Exactly solvable pieces for the spin-3/2 Heisenberg model on the bond-decorated triakis triangular lattice, J = (1, 1, 1/4)

Spins 3/2 sit on the infinite triakis triangular lattice with an extra site on every bond. Its 2D cell has twelve sites (A, B1, B2, C1 to C3, D1 to D6), and C1(0,−1) is C1 shifted by (0,−1) cells. Each cell's 18 bonds form three symmetry classes:
class 1, J₁ = 1: A–C1, A–C1(0,−1), A–C2, A–C2(1,0), A–C3, A–C3(−1,1) (making a connected net)
class 2, J₂ = 1: A–D1, A–D2, A–D3, A–D4, A–D5, A–D6(−1,0) (making six-arm stars)
class 3, J₃ = 1/4: B1–D1, B1–D2(0,1), B1–D6, B2–D3, B2–D4(0,−1), B2–D5(−1,0) (making three-arm stars)
H = Σ J Sᵢ·Sⱼ counts each bond once, with ħ = 1. Bound the ground-state energy per site, e.

Decimal bounds are rounded outwards (lower ones down, upper ones up). Gaps and percentages come from the printed numbers.

Let cₖ be the mean of ⟨S·S⟩ over class k. The classes have 1/2, 1/2 and 1/2 bonds per site, so e = (1/2)c₁ + (1/2)c₂ + (1/8)c₃. An operator inequality on a small piece, averaged over its symmetry copies, constrains c₁, c₂ and c₃ in any state. Minimizing e under such constraints gives a lower bound. A piece's sites are numbered as listed, and a sum of spins shares its letter with its quantum number.

Single bonds allow −15/4 ≤ c₁, c₂, c₃ ≤ 9/4, so e ≥ −135/32, with the optimum c = (−15/4, −15/4, −15/4).

Stars.
(a) On the three-arm star {B1, D1, D6, D2(0,1)}, K = S₂+S₃+S₄ and T = S₁+K give S₁·K = (1/2)T(T+1) − (1/2)K(K+1) − 15/8, with minimum −33/4 at (K, T) = (9/2, 3) (next −27/4 at (7/2, 2), then −21/4 at (5/2, 1)). Its three bonds of class 3 give 3c₃ ≥ −33/4, which the last optimum's −45/4 violates.
(b) On the twelve-arm star {A, C1, C2, C3, D1, D2, D3, D4, D5, C1(0,−1), C2(1,0), D6(−1,0), C3(−1,1)}, K = S₂+…+S₁₃ and T = S₁+K give S₁·K = (1/2)T(T+1) − (1/2)K(K+1) − 15/8, with minimum −57/2 at (K, T) = (18, 33/2) (next −27 at (17, 31/2), then −51/2 at (16, 29/2)). Its six class-1 and six class-2 bonds give 6c₁ + 6c₂ ≥ −57/2, which the last optimum's −45 violates.
By (a) and (b), e = (1/24)(3c₃) + (1/12)(6c₁ + 6c₂) ≥ −11/32 − 19/8 = −87/32, now at c = (−9/4, −5/2, −11/4).

Trial states give upper bounds.
Put C1, C2, C3, D1, D2, D3, D4, D5 and D6 down and A, B1 and B2 up in every cell. Then 6 of 6, 6 of 6 and 6 of 6 bonds are antiparallel, so c = (−9/4, −9/4, −9/4) and e ≤ −81/32 = −2.53125.
On each antiparallel bond, with i up and j down, now apply exp(−2iθ SˣᵢSʸⱼ), and write s = sin θ, u = cos θ. These gates commute, and a partner of spin S shortens a site's mean spin by u^(2S). Summing 2S over a site's partners gives m = 36 (A), 9 (B1, B2) and 6 (C1, C2, C3, D1, D2, D3, D4, D5, D6). With g = uᵐ⁻¹, a gated bond's ⟨S·S⟩ is multiplied by gᵢgⱼ + s(gᵢ + gⱼ):
  c₁ = −(9/4)u⁴⁰ − (9/4)su⁵ − (9/4)su³⁵
  c₂ = −(9/4)u⁴⁰ − (9/4)su⁵ − (9/4)su³⁵
  c₃ = −(9/4)u¹³ − (9/4)su⁵ − (9/4)su⁸
At s = 0.05, c ≈ (−2.3596, −2.3596, −2.4369) and e ≤ −2.6642.

Each row keeps the pieces above it, except in the last column. Gaps run from the exact fractions above to the −2.6642 of the gated state, relative to its magnitude.
pieces added | inequalities kept for these pieces (the strongest for each left side) | e ≥ | gap | e ≥ from these and single bonds
single bonds | 6 | −4.2188 | 58% | −4.2188
stars | 9 | −2.7188 | 2.0% | −2.7188
Of the inequalities kept in all rows together, seven aren't printed above, as no bound in the table needs them.

So −2.7188 ≤ e ≤ −2.6642. The gated state leaves slack 0.9393 in (a) and 0.1848 in (b). Multiplied by 1/24 and 1/12, that is 72% and 28% of the gap of 0.0546. With e ≤ −2.6642, the inequalities above force c₁ ≤ −0.890; c₂ ≤ −0.890; −2.750 ≤ c₃ ≤ −2.313. Separable pairs have c₃ ≥ −9/4, so there are entangled bonds in class 3.

Varying J₂ alone also uses:
  6c₁ ≥ −15, from equal weights on the six-arm star {A, C1, C2, C3, C1(0,−1), C2(1,0), C3(−1,1)}
  6c₂ ≥ −15, from equal weights on the six-arm star {A, D1, D2, D3, D4, D5, D6(−1,0)}
The bound is then a broken line:
J₂ | optimal c | e ≥
0 to 1 | (−5/2, −9/4, −11/4) | −51/32 − (9/8)J₂
1 to 2 | (−9/4, −5/2, −11/4) | −47/32 − (5/4)J₂